Pairing of 24 active neutrons in the orbits above ²⁰⁸Pb: quasi-spin bounds

Above a frozen core, the model keeps six levels (g9/2, i11/2, j15/2, d5/2, s1/2, g7/2) at ε = 0, 0.8, 1.4, 1.6, 2, 2.5 MeV, with room for Ω = 5, 6, 8, 3, 1, 4 time-reversed pairs. All 24 neutrons are paired (seniority 0). With p_j pairs in level j, and S₊ = Σ S_j₊ creating a pair in any state,
H = 1.6 p₂ + 2.8 p₃ + 3.2 p₄ + 4 p₅ + 5 p₆ − G S₊S₋, G = 0.25 MeV.
Bound the lowest energy E in this sector.

Bounds are rounded outwards (lower ones down, upper ones up), and the terms that go into them to the safe side. Gaps come from the printed numbers, unless stated otherwise.

The levels are quasi-spins 5/2, 3, 4, 3/2, 1/2, 2, with S_j₊S_j₋ = p_j(Ω_j − p_j + 1). The Fermi sea p = (5, 6, 1, 0, 0, 0) gives E ≤ 12.4 − 0.25·(5·1 + 6·1 + 1·8) = 7.65. The total quasi-spin is ≤ 27/2, so its Casimir gives S₊S₋ ≤ 12·16 = 192 and E ≥ 12.4 − 0.25·192 = −35.6. The state φ that attains 192 fills each level to 4/9, and has energy (4/9)·65.6 − 48 ≤ −18.84.

Cauchy–Schwarz. With weights w = 0.19, 0.22, 0.29, 0.11, 0.06, 0.13 of sum 1, S₊S₋ ≤ Σ S_j₊S_j₋/w_j, so H ≥ Σ f_j(p_j) with convex f_j:
f₁ = −(0.25/0.19) p(6 − p), increments −6.58, −3.95, −1.32, 1.32, 3.95
f₂ = 1.6 p − (0.25/0.22) p(7 − p), increments −5.22, −2.95, −0.67, 1.60, 3.87, 6.15
f₃ = 2.8 p − (0.25/0.29) p(9 − p), increments −4.10, −2.37, −0.65, 1.08, 2.80, 4.52, 6.25, 7.97
f₄ = 3.2 p − (0.25/0.11) p(4 − p), increments −3.62, 0.93, 5.47
f₅ = 4 p − (0.25/0.06) p(2 − p), increments −0.17
f₆ = 5 p − (0.25/0.13) p(5 − p), increments −2.69, 1.15, 5.00, 8.85
The 12 smallest increments end at −0.17 (next: 0.93) and give p = (3, 3, 3, 1, 1, 1), so E ≥ −11.843 − 8.837 − 7.118 − 3.619 − 0.167 − 2.693 ≥ −34.28.

Pair vibrations (RPA). Close the lowest two levels, with eleven pairs and energy 9.6. Let b = S_j₋/√Ω_j above and S_j₊/√Ω_j below. Then b†b is at most the number of excitations and [b, b†] ≤ 1, so Bogoliubov's sum of squares for true bosons, if stable, still bounds H from below. Give the bosons the coupling 0.032, and bound the other 0.218 of G by the Casimir. The modes solve
5/z + 6/(z − 1.6) + 8/(2.8 − z) + 3/(3.2 − z) + 1/(4 − z) + 4/(5 − z) = 1/0.032.
At z = 2.254 the left side is at most 2.219 + 9.175 + 14.653 + 3.172 + 0.573 + 1.457 < 1/0.032, so this chemical potential is stable, and the roots below that are ≤ 0.165 and 2.029. Their shifts from the closed levels give the zero-point energy, and the extra pair counts at the chemical potential, so E ≥ 9.6 + 2.254 − (0.165 − 0) − (2.029 − 1.6) − 0.218·192 ≥ −30.60.

Two-level pieces. Write H as a sum of five pieces, each with one step of the spectrum and a share of G, so that E is at least the sum of their minima. With q pairs above level k, a piece is tridiagonal in q, for two quasi-spins that Perron–Frobenius makes maximal.
k | piece | quasi-spins | q | lowest ≥
1 | 1.6 q − 0.08 S₊S₋ | 5/2, 11 | 7 to 12 | −0.945
2 | 1.2 q − 0.0775 S₊S₋ | 11/2, 8 | 1 to 12 | −7.509
3 | 0.4 q − 0.0225 S₊S₋ | 19/2, 4 | 0 to 8 | −3.258
4 | 0.8 q − 0.035 S₊S₋ | 11, 5/2 | 0 to 5 | −5.559
5 | 1 q − 0.035 S₊S₋ | 23/2, 2 | 0 to 4 | −5.690
Piece 1 has diagonal (1.84, 2.56, 3.6, 4.96, 6.64, 8.64) and off-diagonal −0.08·(√600, √1008, √1170, √1056, √660). Shifted by 0.945, its pivots are 2.79, 2.13, 1.51, 0.949, 0.462, 0.44 > 0.
Piece 4 has diagonal (−4.62, −3.995, −3.23, −2.325, −1.28, −0.095) and off-diagonal −0.035·(√660, √1056, √1170, √1008, √600). Shifted by 5.559, its pivots are 0.939, 0.703, 0.489, 0.302, 0.190, 1.6 > 0.
Piece 5 has diagonal (−5.04, −4.145, −3.11, −1.935, −0.62) and off-diagonal −0.035·(24, √858, √840, √540). Shifted by 5.690, its pivots are 0.650, 0.459, 0.292, 0.236, 2.3 > 0.
Summing all five, E ≥ −22.97.

Barta. No off-diagonal element of H is positive, so E is at least the least local energy Hψ/ψ of any ψ > 0. With the amplitude Π x_j^p_j on each placement of the 12 pairs, Hψ/ψ = Σ 2ε_j p_j − G[12 + (Σ p_j/x_j)(Σ (Ω_j − p_j) x_j)]. For x = 1, 0.807, 0.66, 0.628, 0.57, 0.503, the five lowest of the 1,321 fillings p and the highest are
(0, 0, 4, 3, 1, 4): 44.8 − 0.25·(12 + 20.5444·12.482) ≥ −22.31
(0, 0, 8, 0, 0, 4): 42.4 − 0.25·(12 + 20.074·12.296) ≥ −22.31
(0, 0, 5, 3, 0, 4): 43.6 − 0.25·(12 + 20.306·12.392) ≥ −22.31
(0, 0, 7, 1, 0, 4): 42.8 − 0.25·(12 + 20.151·12.328) ≥ −22.31
(0, 0, 6, 2, 0, 4): 43.2 − 0.25·(12 + 20.228·12.36) ≥ −22.31
(1, 6, 0, 0, 1, 4): 33.6 − 0.25·(12 + 18.142·11.164) ≥ −20.04
So E ≥ −22.31.

The projected BCS state (S₁₊ + 0.79 S₂₊ + 0.65 S₃₊ + 0.62 S₄₊ + 0.55 S₅₊ + 0.48 S₆₊)¹²|0⟩/12! has a squared norm of about 5760, the t¹² coefficient of (1 + t)⁵ (1 + 0.6241 t)⁶ (1 + 0.4225 t)⁸ (1 + 0.3844 t)³ (1 + 0.3025 t) (1 + 0.2304 t)⁴. It has ⟨p⟩ ≈ 3.14, 3.05, 3.26, 1.15, 0.327, 1.07 and, from unrounded values, Σ 2ε_j⟨p_j⟩ ≤ 24.37113 and ⟨S₊S₋⟩ ≥ 182.61939, so E ≤ 24.37113 − 0.25·182.61939 ≤ −21.2837. Barta's least and greatest local energies Hψ/ψ for a converged ψ > 0 (1,321 components, 50 ms) give −21.2860 ≤ E ≤ −21.2859, with ⟨p⟩ ≈ 3.14, 3.03, 3.29, 1.14, 0.326, 1.07. That upper bound is a gain of 28.9359 MeV on the sea, of which this projected state misses 0.0076%.

The column G = 0.25 gives the gap from each lower bound above to −21.2859, as a share of that gain. The other two use their own gains, and retuned, unrounded bounds.
method | G = 0.0625 | G = 0.25 | G = 1 | time
Casimir | 428% | 49% | 10% | <1 ms
Cauchy–Schwarz | 131% | 45% | 34% | 90 ms
bosons | 182% | 32% | 7.1% | 0.1 s
two-level pieces | 101% | 5.8% | 0.30% | 80 ms
Barta | 66% | 3.5% | 0.18% | 40 ms